Replacing the long-range repulsion in a 12-dot piece of the triangular lattice by a short-range lower bound

The dots, with one orbital each, lie on a triangular grid:

   1   2
 3   4   5   6
       7   8   9  10
                11  12

The 20 nearest-neighbour bonds are 1–2, 3–4–5–6, 7–8–9–10–11–12, 1–3, 1–4, 2–4, 2–5, 4–7, 5–7, 5–8, 6–8, 6–9, 9–11 and 10–12. The Hamiltonian is H = −t Σ hᵢⱼ + U Σ nᵢ↑nᵢ↓ + Σ Vᵢⱼnᵢnⱼ, where hᵢⱼ = Σσ (c†ᵢσ cⱼσ + h.c.) hops along a bond. Here t = 1 and U = 8, so energies are in units of t. The last sum has each pair of dots once. At r spacings apart, Vᵢⱼ is 3/r rounded to 0.01.

E₀ is the lowest energy of this finite extended Hubbard model with four electrons. How much of the repulsion can a short-range model keep, while staying below it as an operator?

Bounds are rounded outwards (lower ones down, upper ones up), and the uniform repulsion W is rounded down. Errors come from the printed numbers.

Up to one-body terms the repulsion is ½Σᵢⱼ Vᵢⱼnᵢnⱼ, with Vᵢᵢ = U. Some of its rows are:
dot 1: 8.00, 3.00, 3.00, 3.00, 1.73, 1.13, 1.50, 1.13, 0.87, 0.69, 0.69, 0.58
dot 2: 3.00, 8.00, 1.73, 3.00, 3.00, 1.73, 1.73, 1.50, 1.13, 0.87, 0.83, 0.69
dot 3: 3.00, 1.73, 8.00, 3.00, 1.50, 1.00, 1.73, 1.13, 0.83, 0.65, 0.69, 0.57
dot 4: 3.00, 3.00, 3.00, 8.00, 3.00, 1.50, 3.00, 1.73, 1.13, 0.83, 0.87, 0.69
dot 5: 1.73, 3.00, 1.50, 3.00, 8.00, 3.00, 3.00, 3.00, 1.73, 1.13, 1.13, 0.87
dot 6: 1.13, 1.73, 1.00, 1.50, 3.00, 8.00, 1.73, 3.00, 3.00, 1.73, 1.50, 1.13

Put xᵢ = nᵢ − ρᵢ, with ρ = (0.42, 0.29, 0.33, 0.4, 0.3, 0.21, 0.21, 0.24, 0.37, 0.39, 0.38, 0.46) rounded from the density of H's numerical ground state and adjusted so that Σxᵢ = 0; all eigenvalues below are on such neutral vectors. If V − W is positive semidefinite on them, dropping ½x·(V − W)x can only lower the energy. This is Onsager's argument, and it leaves the repulsion W and a one-body potential. The simpler model's ground state, tried in the full H, also gives an upper bound. A uniform on-site W can be as large as V's least eigenvalue, 3.811, whose charge pattern is (0.15, −0.13, 0.06, −0.32, 0.46, −0.26, 0.14, −0.39, 0.53, −0.22, −0.20, 0.18). With W = 3.81, the dropped term's mean in H's numerical ground state is spread over V's eigenvectors as follows.

eigenvalue v | ⟨x²⟩ along it | ½(v − 3.81)⟨x²⟩
3.811 | 0.3223 | 0.0002
4.113 | 0.2808 | 0.043
4.245 | 0.3549 | 0.077
4.400 | 0.2910 | 0.086
4.881 | 0.3156 | 0.169
5.079 | 0.3184 | 0.202
5.395 | 0.2930 | 0.232
6.564 | 0.2306 | 0.318
6.818 | 0.2100 | 0.316
9.677 | 0.1363 | 0.400
13.871 | 0.0564 | 0.284

A small semidefinite program then chooses, for each of three ranges, a W that is positive semidefinite on neutral vectors and makes that mean nearly least, and V − W ⪰ 0 is checked exactly after rounding. The longest-ranged W is not shown. The table has each entry where some W isn't 0.

dot or pair | V | W on-site | W up to one bond
1 | 8.00 | 4.28 | 6.10
2 | 8.00 | 3.97 | 5.65
3 | 8.00 | 4.75 | 6.23
4 | 8.00 | 3.78 | 5.64
5 | 8.00 | 3.64 | 5.71
6 | 8.00 | 4.55 | 5.07
7 | 8.00 | 4.12 | 5.77
8 | 8.00 | 3.98 | 5.32
9 | 8.00 | 2.73 | 4.73
10 | 8.00 | 4.79 | 6.40
11 | 8.00 | 4.80 | 6.25
12 | 8.00 | 4.25 | 7.21
1–2 | 3.00 | 0 | 0.99
1–3 | 3.00 | 0 | 1.32
1–4 | 3.00 | 0 | 1.04
2–4 | 3.00 | 0 | 0.88
2–5 | 3.00 | 0 | 0.90
3–4 | 3.00 | 0 | 1.08
4–5 | 3.00 | 0 | 0.94
4–7 | 3.00 | 0 | 0.95
5–6 | 3.00 | 0 | 0.90
5–7 | 3.00 | 0 | 1.15
5–8 | 3.00 | 0 | 0.95
6–8 | 3.00 | 0 | 0.68
6–9 | 3.00 | 0 | 0.50
7–8 | 3.00 | 0 | 1.04
8–9 | 3.00 | 0 | 0.56
9–10 | 3.00 | 0 | 0.75
9–11 | 3.00 | 0 | 0.71
10–11 | 3.00 | 0 | 1.51
10–12 | 3.00 | 0 | 1.91
11–12 | 3.00 | 0 | 1.83

Each interacting model's energy is certified by Cholesky factorization in every spin sector, in about 2.0 s. The best determinant found, which breaks spin symmetry with |n↑ − n↓| up to 0.43, gives −1.698, which is 0.679 above the last row's upper bound. Errors are measured from that bound, as shares of this correlation energy.

W | largest eigenvalue of V − W | dropped term's mean in H's state | Σ⟨nᵢ↑nᵢ↓⟩ in the simpler model | E₀ ≥ | E₀ ≤ | lower bound's error
none (Hartree) | 13.87 | 7.478 | 0.34 | −10.663 | −0.697 | 1220%
uniform on-site | 10.06 | 2.127 | 0.15 | −4.680 | −2.135 | 339%
on-site | 9.70 | 1.672 | 0.14 | −4.218 | −2.132 | 271%
up to one bond | 4.87 | 0.468 | 0.11 | −2.873 | −2.347 | 73%
up to two bonds | 0.49 | 0.107 | 0.11 | −2.486 | −2.376 | 16%
all of V | 0.00 | 0.000 | 0.11 | −2.378 | −2.377 | –

Cutting V off in the fluctuations x, while keeping the one-body potential, isn't safe. Taking U alone or U and the bonds' Vᵢⱼ as W leaves least eigenvalues of −4.19 and −4.80 in V − W, and gives energies of about 1.202 and −2.098, both above E₀.